A ladder of bounds on the lowest ¹A₁, ³T₂ and ¹T₂ levels of two electrons on four charges 3/2 (regular tetrahedron, R = 1.5 bohr)

Two electrons move in the continuum around fixed point charges: X(1), X(2), X(3) and X(4) form a regular tetrahedron of edge R, where R = 1.5. In atomic units Ĥ = h₁ + h₂ + 1/r₁₂, with h = −∇²/2 − (3/2)/r_X(1) − (3/2)/r_X(2) − (3/2)/r_X(3) − (3/2)/r_X(4). Energies omit the Coulomb energy among the centres, 6·(9/4)/1.5 = 9. The point group is Td, with X(1) at (0.53, 0.53, 0.53), X(2) at (−0.53, −0.53, 0.53), X(3) at (0.53, −0.53, −0.53) and X(4) at (−0.53, 0.53, −0.53). In each of the sectors ¹A₁ (totally symmetric), ³T₂ (transforming like z) and ¹T₂, the levels are E₀ ≤ E₁ ≤ …, with each multiplet counted once. Enclose E₀.

Bounds are rounded outwards (lower ones and ρ down, upper ones up). Percentage gaps come from the printed numbers.

The simplest bound unites the centres. With the hydrogen-like g_A = −∇²/2 − 6/r_A, h = (1/4)g_X(1) + (1/4)g_X(2) + (1/4)g_X(3) + (1/4)g_X(4), so dropping the repulsion and filling each g's shells gives at least −36 for singlets (1s²) and −22.5 for triplets (1s 2s). The states of h below −0.88 are counted by the eigenvalues above 1 of its Birman–Schwinger kernel. Expanding that in 1540 Sturmians, with a bound on the rest, shows that eigenvalue number 30 is at most 0.943, so there are only 29: 4×a₁ + 6×t₂ + 2×e + t₁. Gaussian orbitals |i⟩ approximate those, and 2×a₁ + 2×t₂ + e more allow for correlation. Bounds on their residuals prove h ≥ Σ eᵢ|i⟩⟨i| − 0.88(1 − P), where P projects on all 39. These are the main ones used below, with their radius about the centre of charge and their e:

orbital | √⟨r²⟩ | e
1a₁ | 0.996 | −4.840
1t₂ | 1.31 | −3.425
2a₁ | 2.17 | −2.168
2t₂ | 1.97 | −1.982
3t₂ | 2.8 | −1.593
3a₁ | 3.7 | −1.225
4t₂ | 3.4 | −1.137

¹A₁ has 6·7/2 (a₁⊗a₁) + 8·9/2 (t₂⊗t₂) + 3·4/2 (e⊗e) + 1·2/2 (t₁⊗t₁) = 64 configurations. ³T₂ has 6·8 (a₁⊗t₂) + 8·7/2 (t₂⊗t₂) + 8·3 (t₂⊗e) + 8·1 (t₂⊗t₁) + 3·1 (e⊗t₁) = 111 configurations. ¹T₂ has 6·8 (a₁⊗t₂) + 8·9/2 (t₂⊗t₂) + 8·3 (t₂⊗e) + 8·1 (t₂⊗t₁) + 3·1 (e⊗t₁) + 1·2/2 (t₁⊗t₁) = 120 configurations. Without repulsion a configuration has its bare energy, the sum of its e. A state with an electron outside P is only known to lie above −4.840 − 0.88 = −5.720, a ceiling on every bound from these orbitals. Bazley's projection restores part of the repulsion: by Cauchy–Schwarz, 1/r₁₂ is at least the operator that is (Q r₁₂ Q)⁻¹ on a set Q of configurations and 0 elsewhere, so that replacement lowers every level.

Alone in Q, a configuration is lifted by 1/⟨r₁₂⟩, which is less than its true ⟨1/r₁₂⟩, while the others stay at their bare energies. The lowest few are:

sector | configuration | bare | ⟨r₁₂⟩ | bare + 1/⟨r₁₂⟩ | ⟨1/r₁₂⟩
¹A₁ | (1a₁)² | −4.840 − 4.840 = −9.680 | 1.297 | −8.91 | 0.985
¹A₁ | 1a₁ 2a₁ | −4.840 − 2.168 = −7.008 | 2.185 | −6.55 | 0.639
¹A₁ | (1t₂)² | −3.425 − 3.425 = −6.850 | 1.523 | −6.19 | 0.991
¹A₁ | 1a₁ 3a₁ | −4.840 − 1.225 = −6.065 | 3.575 | −5.79 | 0.395
³T₂ | 1a₁ 1t₂ | −4.840 − 3.425 = −8.265 | 1.734 | −7.69 | 0.654
³T₂ | 1a₁ 2t₂ | −4.840 − 1.982 = −6.822 | 2.068 | −6.34 | 0.564
³T₂ | 1a₁ 3t₂ | −4.840 − 1.593 = −6.433 | 2.826 | −6.08 | 0.420
³T₂ | 1a₁ 4t₂ | −4.840 − 1.137 = −5.977 | 3.347 | −5.68 | 0.357
¹T₂ | 1a₁ 1t₂ | −4.840 − 3.425 = −8.265 | 1.309 | −7.50 | 1.00
¹T₂ | (1t₂)² | −3.425 − 3.425 = −6.850 | 1.631 | −6.24 | 0.838
¹T₂ | 1a₁ 2t₂ | −4.840 − 1.982 = −6.822 | 2.032 | −6.33 | 0.630
¹T₂ | 1a₁ 3t₂ | −4.840 − 1.593 = −6.433 | 2.808 | −6.08 | 0.466

With Q made of all configurations of the lowest orbitals (29 s in all), each sector's first two levels are bounded as follows:

orbitals | size of Q in ¹A₁ | E₀ ≥ | E₁ ≥ | size of Q in ³T₂ | E₀ ≥ | E₁ ≥ | size of Q in ¹T₂ | E₀ ≥ | E₁ ≥
1 | 1 | −8.910 | −7.008 | 0 | −8.265 | −6.822 | 0 | −8.265 | −6.850
4 | 2 | −8.868 | −7.008 | 1 | −7.689 | −6.822 | 2 | −7.491 | −6.822
5 | 4 | −8.846 | −6.526 | 2 | −7.677 | −6.822 | 3 | −7.489 | −6.822
8 | 6 | −8.845 | −6.523 | 5 | −7.672 | −6.433 | 7 | −7.475 | −6.433
13 | 10 | −8.838 | −6.511 | 12 | −7.662 | −6.333 | 15 | −7.451 | −6.361
18 | 21 | −8.832 | −6.495 | 26 | −7.659 | −6.325 | 30 | −7.449 | −6.357
29 | 35 | −8.829 | −6.491 | 59 | −7.656 | −6.317 | 66 | −7.440 | −6.351
33 | 47 | −8.811 | −6.466 | 79 | −7.648 | −6.307 | 87 | −7.432 | −6.344
39 | 64 | −8.796 | −6.454 | 111 | −7.637 | −6.303 | 120 | −7.401 | −6.341

For a normalized ψ of K symmetrized correlated Gaussians, λ = ⟨Ĥ⟩ is an upper bound and r = (Ĥ − λ)ψ is the residual. If λ < ρ ≤ E₁, then (Ĥ − E₀)(Ĥ − ρ) ≥ 0, which gives Temple's E₀ ≥ λ − ‖r‖²/(ρ − λ). Even with half its kinetic energy, h is certified to stay above −6. So with T the electrons' kinetic energy and any s > 0, Ĥ + c ≥ (T + s)/2 for c = 12 + s/2. Dividing the product by Ĥ + c discounts the residual's short wavelengths, and gives the weighted bound E₀ ≥ λ − μ(ρ + c)/(ρ − λ) for a certified μ ≥ 2⟨r|(T + s)⁻¹|r⟩. Both norms are rounded up far enough to cover the rounding of λ.

¹A₁ has ρ = −6.454, s = 2 and c = 13:

K | λ | ‖r‖² | μ | Temple's bound | weighted bound | seconds
1 | −8.647 | 4.26 | 0.266 | −10.59 | −9.441 | 0.1
2 | −8.736 | 3.04 | 0.0811 | −10.07 | −8.969 | 0.3
4 | −8.7573 | 2.00 | 0.0285 | −9.626 | −8.8383 | 0.4
8 | −8.7666 | 0.975 | 0.00484 | −9.189 | −8.7804 | 0.8
16 | −8.76825 | 0.447 | 0.000620 | −8.962 | −8.77001 | 2.6
32 | −8.768454 | 0.159 | 5.26×10⁻⁵ | −8.8372 | −8.768603 | 9.6
64 | −8.7684723 | 0.0579 | 4.35×10⁻⁶ | −8.7935 | −8.7684847 | 37

In the last row ρ − λ = 2.3144723, so the weighted bound subtracts 4.35×10⁻⁶·6.546/2.3144723 ≤ 0.0000124.

³T₂ has ρ = −6.303, s = 2 and c = 13:

K | λ | ‖r‖² | μ | Temple's bound | weighted bound | seconds
2 | −7.573 | 3.54 | 0.112 | −10.37 | −8.164 | 0.08
4 | −7.612 | 2.42 | 0.0367 | −9.47 | −7.800 | 0.2
8 | −7.6247 | 1.48 | 0.00929 | −8.75 | −7.6718 | 0.5
16 | −7.6277 | 0.561 | 0.00225 | −8.052 | −7.6391 | 1.2
32 | −7.62853 | 0.308 | 0.000247 | −7.861 | −7.62978 | 3.4
64 | −7.628613 | 0.103 | 3.68×10⁻⁵ | −7.7064 | −7.628799 | 13
128 | −7.6286243 | 0.0430 | 7.08×10⁻⁶ | −7.6611 | −7.6286601 | 40

In the last row ρ − λ = 1.3256243, so the weighted bound subtracts 7.08×10⁻⁶·6.697/1.3256243 ≤ 0.0000358.

¹T₂ has ρ = −6.341, s = 2 and c = 13:

K | λ | ‖r‖² | μ | Temple's bound | weighted bound | seconds
2 | −7.260 | 3.74 | 0.182 | −11.33 | −8.579 | 0.07
4 | −7.316 | 3.23 | 0.0980 | −10.63 | −7.986 | 0.2
8 | −7.351 | 1.83 | 0.0268 | −9.17 | −7.528 | 0.5
16 | −7.3609 | 1.12 | 0.00477 | −8.46 | −7.3921 | 1.2
32 | −7.36265 | 0.373 | 0.000661 | −7.728 | −7.36696 | 3.5
64 | −7.362876 | 0.160 | 9.62×10⁻⁵ | −7.520 | −7.363503 | 12
128 | −7.362907 | 0.0738 | 1.70×10⁻⁵ | −7.4352 | −7.363018 | 46

In the last row ρ − λ = 1.021907, so the weighted bound subtracts 1.70×10⁻⁵·6.659/1.021907 ≤ 0.000111.

Here are the lower bounds together. In brackets is each one's gap to the best upper bound, relative to the ionization energy (the ion's ground energy, from a separate trial function, less this level's upper bound: −4.840 + 8.768 = 3.928 for ¹A₁, −4.840 + 7.628 = 2.788 for ³T₂, −4.840 + 7.362 = 2.522 for ¹T₂).

method | ¹A₁ | ³T₂ | ¹T₂
united centres | −36 (693%) | −22.5 (533%) | −36 (1135%)
bare | −9.680 (23%) | −8.265 (23%) | −8.265 (36%)
Bazley, one configuration | −8.910 (3.6%) | −7.689 (2.2%) | −7.502 (5.5%)
Bazley, 39 orbitals | −8.796 (0.70%) | −7.637 (0.30%) | −7.401 (1.5%)
Temple | −8.7935 (0.64%) | −7.6611 (1.2%) | −7.4352 (2.9%)
weighted | −8.7684847 (0.00032%) | −7.6286601 (0.0013%) | −7.363018 (0.0044%)
E₀ ∈ | [−8.7684847, −8.7684723] | [−7.6286601, −7.6286243] | [−7.363018, −7.362907]

³T₂ − ¹A₁ is in [1.1398122, 1.1398604], and the first row whose bound on ³T₂ proves that order is "bare". ¹T₂ − ¹A₁ is in [1.4054543, 1.4055777], and the first row whose bound on ¹T₂ proves that order is "bare". Adding 9 for the centres puts ¹A₁ above 0.231, at least 2.481 above separated centres with one 1s electron on a charge 3/2 and one 1s electron on another charge 3/2 (−9/8 − 9/8 = −2.25). Adding 9 for the centres puts ³T₂ above 1.371, at least 3.621 above separated centres with one 1s electron on a charge 3/2 and one 1s electron on another charge 3/2. The lowest triplet is ³T₂, as the same methods give ³A₁ ≥ −6.525, ³T₁ ≥ −6.248, ³E ≥ −6.192 and at least −5.720 in every other sector. The last trial functions have these means, which are not bounds (Σ runs over the electrons, and equivalent centres are averaged):

state | kinetic energy | r₁₂ | 1/r₁₂ | Σ1/r_X(1)
¹A₁ | 2.510 | 1.45 | 0.846 | 2.021
³T₂ | 3.326 | 1.83 | 0.618 | 1.929
¹T₂ | 3.213 | 1.55 | 0.812 | 1.898